Testing twelve moments of four fermion modes

The c are fermion operators, and n = c†c. Does any state have these means?
  (a) ⟨n₁⟩ = 0.36, ⟨n₂⟩ = 0.8, ⟨n₃⟩ = 0.8, ⟨n₄⟩ = 0.04, ⟨n₁n₃⟩ = 0.36, ⟨n₁n₄⟩ = 0.04, ⟨n₂n₃⟩ = 0.64, ⟨c†₁c₂⟩ = 0.32, ⟨c†₃c₄⟩ = −0.08, ⟨n₁c†₃c₄⟩ = −0.38, ⟨n₃c†₁c₂⟩ = 0.32, ⟨c†₁c†₄c₃c₂⟩ = −0.16
  (b) ⟨n₁⟩ = 0.05, ⟨n₂⟩ = 0.5, ⟨n₃⟩ = 0.85, ⟨n₄⟩ = 0.5, ⟨n₁n₃⟩ = 0.05, ⟨n₁n₄⟩ = 0, ⟨n₂n₃⟩ = 0.45, ⟨c†₁c₂⟩ = −0.15, ⟨c†₃c₄⟩ = 0.15, ⟨n₁c†₃c₄⟩ = 0, ⟨n₃c†₁c₂⟩ = −0.05, ⟨c†₁c†₄c₃c₂⟩ = 0.2
  (c) ⟨n₁⟩ = 0.68, ⟨n₂⟩ = 0.3, ⟨n₃⟩ = 0.22, ⟨n₄⟩ = 0.8, ⟨n₁n₃⟩ = 0, ⟨n₁n₄⟩ = 0.64, ⟨n₂n₃⟩ = 0.16, ⟨c†₁c₂⟩ = 0, ⟨c†₃c₄⟩ = 0, ⟨n₁c†₃c₄⟩ = 0, ⟨n₃c†₁c₂⟩ = 0.1, ⟨c†₁c†₄c₃c₂⟩ = −0.32
  (d) ⟨n₁⟩ = 0.76, ⟨n₂⟩ = 0.34, ⟨n₃⟩ = 0.24, ⟨n₄⟩ = 0.56, ⟨n₁n₃⟩ = 0.14, ⟨n₁n₄⟩ = 0.36, ⟨n₂n₃⟩ = 0.04, ⟨c†₁c₂⟩ = −0.12, ⟨c†₃c₄⟩ = 0.08, ⟨n₁c†₃c₄⟩ = 0.12, ⟨n₃c†₁c₂⟩ = −0.04, ⟨c†₁c†₄c₃c₂⟩ = −0.12

(a) For A = x₁·c†₁c†₃ + x₂·c†₁c†₄ + x₃·c†₂c†₃ with real x, every state has ⟨A†A⟩ = xᵀMx ≥ 0 (the Q condition). Here Mᵢⱼ is the real part of ⟨Oᵢ†Oⱼ⟩, for the operators O in A. The given means are real, so the adjoint of each operator has the same mean:
  M₁₁ = 1 − ⟨n₁⟩ − ⟨n₃⟩ + ⟨n₁n₃⟩; M₁₂ = −⟨c†₃c₄⟩ + ⟨n₁c†₃c₄⟩; M₁₃ = −⟨c†₁c₂⟩ + ⟨n₃c†₁c₂⟩
  M₂₂ = 1 − ⟨n₁⟩ − ⟨n₄⟩ + ⟨n₁n₄⟩; M₂₃ = ⟨c†₁c†₄c₃c₂⟩
  M₃₃ = 1 − ⟨n₂⟩ − ⟨n₃⟩ + ⟨n₂n₃⟩
With the given numbers, M = [[0.2, −0.3, 0], [−0.3, 0.64, −0.16], [0, −0.16, 0.04]]. No principal 2 × 2 minor is negative. Completing squares,
  50xᵀMx = 2(−4x₂ + x₃)² + (5/2)(2x₁ − 3x₂)² − (45/2)x₂².

The squared forms are independent, so a negative coefficient makes xᵀMx negative for some x, and no state has these means. For example, A = c†₁c†₃ + c†₁c†₄ + c†₂c†₃ demands 3 − 2⟨n₁⟩ − ⟨n₂⟩ − 2⟨n₃⟩ − ⟨n₄⟩ − 2⟨c†₁c₂⟩ − 2⟨c†₃c₄⟩ + ⟨n₁n₃⟩ + ⟨n₁n₄⟩ + ⟨n₂n₃⟩ + 2⟨n₁c†₃c₄⟩ + 2⟨n₃c†₁c₂⟩ + 2⟨c†₁c†₄c₃c₂⟩ ≥ 0, but 3 − 2·0.36 − 0.8 − 2·0.8 − 0.04 − 2·0.32 − 2·(−0.08) + 0.36 + 0.04 + 0.64 + 2·(−0.38) + 2·0.32 + 2·(−0.16) = −0.04.

(b) With the given numbers, M = [[0.15, −0.15, 0.1], [−0.15, 0.45, 0.2], [0.1, 0.2, 0.1]]. Completing squares,
  20xᵀMx = 2(x₁ + 2x₂ + x₃)² + (x₁ − 7x₂)² − 48x₂².

No state has these means: A = c†₁c†₃ + c†₁c†₄ − c†₂c†₃ demands 3 − 2⟨n₁⟩ − ⟨n₂⟩ − 2⟨n₃⟩ − ⟨n₄⟩ + 2⟨c†₁c₂⟩ − 2⟨c†₃c₄⟩ + ⟨n₁n₃⟩ + ⟨n₁n₄⟩ + ⟨n₂n₃⟩ + 2⟨n₁c†₃c₄⟩ − 2⟨n₃c†₁c₂⟩ − 2⟨c†₁c†₄c₃c₂⟩ ≥ 0, but 3 − 2·0.05 − 0.5 − 2·0.85 − 0.5 + 2·(−0.15) − 2·0.15 + 0.05 + 0.45 − 2·(−0.05) − 2·0.2 = −0.2.

(c) With the given numbers, M = [[0.1, 0, 0.1], [0, 0.16, −0.32], [0.1, −0.32, 0.64]]. Completing squares,
  50xᵀMx = 5(x₁ + x₃)² + 8(x₂ − 2x₃)² − 5x₃².

No state has these means: A = c†₁c†₃ − 2c†₁c†₄ − c†₂c†₃ demands 6 − 5⟨n₁⟩ − ⟨n₂⟩ − 2⟨n₃⟩ − 4⟨n₄⟩ + 2⟨c†₁c₂⟩ + 4⟨c†₃c₄⟩ + ⟨n₁n₃⟩ + 4⟨n₁n₄⟩ + ⟨n₂n₃⟩ − 4⟨n₁c†₃c₄⟩ − 2⟨n₃c†₁c₂⟩ + 4⟨c†₁c†₄c₃c₂⟩ ≥ 0, but 6 − 5·0.68 − 0.3 − 2·0.22 − 4·0.8 + 4·0.64 + 0.16 − 2·0.1 + 4·(−0.32) = −0.1.

(d) With the given numbers, M = [[0.14, 0.04, 0.08], [0.04, 0.04, −0.12], [0.08, −0.12, 0.46]]. Completing squares,
  50xᵀMx = 2(x₁ + x₂ − 3x₃)² + 5(x₁ + 2x₃)² − 15x₃².

No state has these means: A = c†₁c†₃ − 2c†₁c†₄ − c†₂c†₃ demands 6 − 5⟨n₁⟩ − ⟨n₂⟩ − 2⟨n₃⟩ − 4⟨n₄⟩ + 2⟨c†₁c₂⟩ + 4⟨c†₃c₄⟩ + ⟨n₁n₃⟩ + 4⟨n₁n₄⟩ + ⟨n₂n₃⟩ − 4⟨n₁c†₃c₄⟩ − 2⟨n₃c†₁c₂⟩ + 4⟨c†₁c†₄c₃c₂⟩ ≥ 0, but 6 − 5·0.76 − 0.34 − 2·0.24 − 4·0.56 + 2·(−0.12) + 4·0.08 + 0.14 + 4·0.36 + 0.04 − 4·0.12 − 2·(−0.04) + 4·(−0.12) = −0.04.